Zero-point isotope shift between ⁸⁵Rb⁹Be and ⁸⁷Rb⁹Be

The ²Σ⁺ state of ⁸⁵Rb⁹Be, not rotating and with electron spin ignored, is modelled in cm⁻¹ on the whole line by

H = −2.503573 d²/dx² + V, V = 1748y² + 10y³ − 70y⁴ − 40y⁵, y = 1 − e⁻ˣ < 1.

Here x = 1.1(r − 3.644) for a bond length r in Å, and the reduced mass 8.147447 u gives the kinetic coefficient K = 2.503573. V was fitted to B3LYP/def2-TZVPP energies from 3.21 to 4.54 Å (rms error 0.2 cm⁻¹ about its unrounded minimum) and made to keep a single well outside that range; the rounded numbers define H.

For ⁸⁷Rb⁹Be (reduced mass 8.165454 u) V is the same and K = 2.498052. With E(K) the lowest eigenvalue, bound Δ = E(2.503573) − E(2.498052), and the rms spread of r in ⁸⁵Rb⁹Be. All claims are about this model, not about experiment.

Bounds, including derived ones and any figure marked "at least", are rounded outwards (lower ones down, upper ones up). Percentages of Δ come from the printed bounds, and ⟨V⟩ is the printed upper bound less the kinetic energy.

Sturm's theorem gives V ≥ 1648y², a Morse curve, so at each K used below

E(K) ≥ √(1648K) − K/4.

This is 63.60 for ⁸⁵Rb⁹Be and 63.53 for ⁸⁷Rb⁹Be. The state exp(−px − be⁻ˣ) has kinetic energy Kp/2. For ⁸⁵Rb⁹Be, p = 25.9 and b = 26.4 give 32.421270 and ⟨V⟩ ≈ 33.036600, so E ≤ 65.457870, with energy variance 0.04055. For ⁸⁷Rb⁹Be, p = 25.9 and b = 26.4 give 32.349773 and ⟨V⟩ ≈ 33.036600, so E ≤ 65.386373, with energy variance 0.02400. From V ≥ 1640y², the next levels are at least 186.5 and 186.3. Temple's inequality subtracts 0.04055/121.04 and 0.02400/120.91, leaving the lower bounds 65.457534 and 65.386174.

Subtracting gives −1.8 ≤ Δ ≤ 2.0 with the Morse bound, which does not even fix the sign. But H is linear in K, so E(K) is concave, and the slope Δ/0.005521 lies between those of chords reaching a distance h further out on either side, to fictitious masses. Errors in E are then multiplied by 0.005521/h, while curvature costs more as h grows. With h = 1, the Morse formula gives E(3.503573) ≥ 75.11 and E(1.498052) ≥ 49.31, so

(75.11 − 65.45787)/1 ≤ Δ/0.005521 ≤ (65.386373 − 49.31)/1, or 0.053 ≤ Δ ≤ 0.089.

The table repeats this with three grades of bound on E, each also calculated at the fictitious masses. The last multiplies the trial state by a sextic in y (5 ms per mass), which gives [65.4577506, 65.4577510] and [65.3862996, 65.3863000] for the two real ones.

Δ from | Morse | Temple | Temple, 7 functions
subtraction | [−1.8, 2.0] | [0.07116, 0.07170] | [0.0714506, 0.0714514]
h = 1 | [0.053, 0.089] | [0.065, 0.081] | [0.065, 0.081]
h = 0.4 | [0.041, 0.099] | [0.0687, 0.0747] | [0.0687, 0.0747]
h = 0.1 | [−0.04, 0.18] | [0.0706, 0.0723] | [0.0706, 0.0723]
h = 0.02 | [−0.5, 0.6] | [0.07116, 0.07170] | [0.07126, 0.07164]
h = 0.005 | [−2.0, 2.2] | [0.07106, 0.07175] | [0.07137, 0.07153]

With the Morse bound, chords at h = 1 narrow the width from 5320% of Δ to 50%. With Temple's, subtraction (0.76% of Δ) ties with the best chords (0.76%, at h = 0.02). With 7 functions, subtraction (0.0011% of Δ) beats the best chords (0.22%, at h = 0.005). The table's best ends give 0.0714506 ≤ Δ ≤ 0.0714514 cm⁻¹. The harmonic rule √1748·(√2.503573 − √2.498052) = 0.072982 is too high by at least 0.0015; less the Morse term 0.005521/4 it is 0.071602, too high by at least 0.00015.

The slope dE/dK is ⟨−d²/dx²⟩. Chords to K = 2.503573 ± 0.003, with 11 functions, put it between 12.9304 and 12.9384, so Heisenberg's inequality gives Var x ≥ 1/(4·12.9384). In the other direction, the sum rule Σₙ(Eₙ − E₀)|x₀ₙ|² = 2.503573 gives Var x ≤ 2.503573/(E₁ − E₀). From V ≥ 1648y², E₂ ≥ 305, and Lehmann's method with 10 functions proves E₁ − E₀ ≥ 127.033. Dividing by the scale 1.1 Å⁻¹, the rms spread of r in ⁸⁵Rb⁹Be lies in [12.63, 12.77] pm. A grid solution has 12.70 pm, with 2.0% of the sum rule beyond n = 1 (both uncertified). The harmonic value 12.505 pm is too low by at least 0.12 pm.

Gaps and ratios use the printed bounds unless stated. Intermediate decimals and uncertified values are each rounded from full precision.